Temple's bound by hand for the lowest Pᵉ level of charges −1, −2, +5 with masses 5, 1, ∞

Particles 1, 2 and 3 have charges −1, −2, +5 and masses 5, 1, ∞, and move in continuous space. With ħ = 1,
H = p₁²/10 + p₂²/2 − 5/r₁ − 10/r₂ + 2/r₁₂,
where r₁ and r₂ are measured from particle 3.
The Pᵉ sector has L = 1 and even parity. It has no s orbitals, so its continuum starts at E∞ = −15.625, the 2p energy of the pair (1, 3). Enclose its lowest level E₁ with a single exponential, relative to the binding energy B = E∞ − E₁.

Bounds are rounded outwards (lower ones down, upper ones up). Gaps and the final percentages come from the printed numbers.

The next level. Removing the positive term 2/r₁₂ lowers the first levels to −28.125 (2p2p), −21.1805… (2p3p) and −175/9 (3p2p). On 2p2p and 2p3p, r₁₂ has the matrix D ≈ [0.5443, −0.1670; −0.1670, 1.270], and by Cauchy–Schwarz 1/r₁₂ is at least the operator that is D⁻¹ on them and 0 elsewhere (Bazley's projection). Adding 2D⁻¹ to their energies gives [−24.2961, 0.5035; 0.5035, −19.5395], with eigenvalues −24.349 and −19.487. 3p2p and the higher states stay put, so, rounding down, E₂ ≥ −19.49. With no level in between, (H − E₁)(H + 19.49) ≥ 0, which is Temple's E₁ ≥ ⟨H⟩ − σ²/(−19.49 − ⟨H⟩) for a state with ⟨H⟩ < −19.49 and variance σ².

An uncorrelated function. Take φ = A exp(−12.5r₁ − 4.2r₂), with wⱼ = xⱼ + iyⱼ, A = w₁z₂ − z₁w₂ and θᵢ the angle at particle i:
Hφ/φ = −24.445 − 1.6/r₂ + 2/r₁₂.
Here ⟨1/r₂⟩ = 2.1 and ⟨1/r₁₂⟩ ≈ 1.9234537, so ⟨H⟩ ≈ −24.4450000 − 3.3600000 + 3.8469074 = −23.9580926, which rounds up to −23.9580. Also ⟨1/r₁₂²⟩ ≈ 4.7285798, ⟨1/r₂²⟩ = 5.88 and ⟨1/(r₂r₁₂)⟩ ≈ 5.0038362. The covariances of 1/r₂ and 1/r₁₂ are
[1.4700, 0.96458; 0.96458, 1.0289].
Weighted by the coefficients in Hφ/φ, the diagonal gives 3.76320 + 4.11560 and the cross terms −6.17331, so σ² ≈ 1.705. Subtracting 1.705/4.468 gives −24.340 ≤ E₁ ≤ −23.9580.

A correlated function. Take φ = A exp(−12.5r₁ − 4.8r₂ + 0.5r₁₂):
Hφ/φ = −27.295 − 0.4/r₂ + 0.8/r₁₂ + 1.25 cos θ₁ + 2.4 cos θ₂.
Here ⟨1/r₂⟩ ≈ 2.1720180, ⟨1/r₁₂⟩ ≈ 1.9386276, ⟨cos θ₁⟩ ≈ 0.35018041 and ⟨cos θ₂⟩ ≈ 0.91192815, so ⟨H⟩ ≈ −27.2950000 − 0.8688072 + 1.5509021 + 0.4377255 + 2.1886276 = −23.986552, which rounds up to −23.98655. The covariances of 1/r₂, 1/r₁₂, cos θ₁ and cos θ₂ are
[1.607, 0.9891, 0.1583, −0.1031; 0.9891, 1.018, −0.02822, −0.07349; 0.1583, −0.02822, 0.1757, −0.01176; −0.1031, −0.07349, −0.01176, 0.01816].
Weighted by the coefficients in Hφ/φ, the diagonal gives 0.2571 + 0.6515 + 0.2745 + 0.1046 and the cross terms −1.0026, so σ² ≈ 0.285. Subtracting 0.285/4.49655 gives −24.0500 ≤ E₁ ≤ −23.98655.

For scale, a separate calculation with 91 Hylleraas terms gives −24.001204 ≤ E₁ ≤ −24.001165, whose upper end gives B ≈ 8.38. These are several choices of exp(−αr₁ − βr₂ + γr₁₂), some tuned on a coarse grid:
choice | α, β, γ | E₁ ≤ | σ² | E₁ ≥ | gap/B
hydrogenic | 12.5, 5, 0 | −23.6759 | 5.32 | −24.947 | 0.15
tuned for ⟨H⟩ at γ = 0 | 12.3, 4.2, 0 | −23.9632 | 1.707 | −24.345 | 0.046
tuned for Temple at γ = 0 | 12.5, 4.2, 0 | −23.9580 | 1.705 | −24.340 | 0.046
tuned for ⟨H⟩ | 12.3, 4.6, 0.4 | −23.99309 | 0.395 | −24.0809 | 0.010
tuned for Temple | 12.5, 4.8, 0.5 | −23.98655 | 0.285 | −24.0500 | 0.0076
exact cusps | 12.5, 5, 5/6 | −23.9634 | 0.855 | −24.1546 | 0.023

One more term, ψ = (1 + t f) A exp(−12.5r₁ − 4.8r₂ + 0.5r₁₂), with t chosen for the lower bound:
f | t | E₁ ≤ | σ² | E₁ ≥ | gap/B
r₁₂² | −0.056 | −23.97825 | 0.3041 | −24.0461 | 0.0081
r₁r₂ cos θ₃ | 0.26 | −23.99034 | 0.2064 | −24.0363 | 0.0055
(r₁ − r₂)² | 0.085 | −23.99128 | 0.243 | −24.0453 | 0.0064
r₂² | 0.12 | −23.99179 | 0.2465 | −24.0466 | 0.0065
The table leaves out f = r₁₂, r₁r₂, r₁, r₂ and (r₁₂ − r₂), each of which removes under 3% of the lower bound's error. For f = r₁r₂ cos θ₃, in Lehmann's form, E₁ ≥ −19.49 + ‖(H + 19.49)ψ‖²/⟨ψ|H + 19.49|ψ⟩ ≈ −19.49 − (20.503835 − 0.53864005t + 0.68135329t²)/(4.4965520 − 0.015231488t − 0.046771644t²), which at t = 0.26 is at least −24.0363.

Measured from −24.001165, that function's upper bound is 0.13% of B higher and its lower bound 0.42% lower, against 49% without repulsion. Bazley's small matrix itself gives E₁ ≥ −24.35, which is 4.2% lower.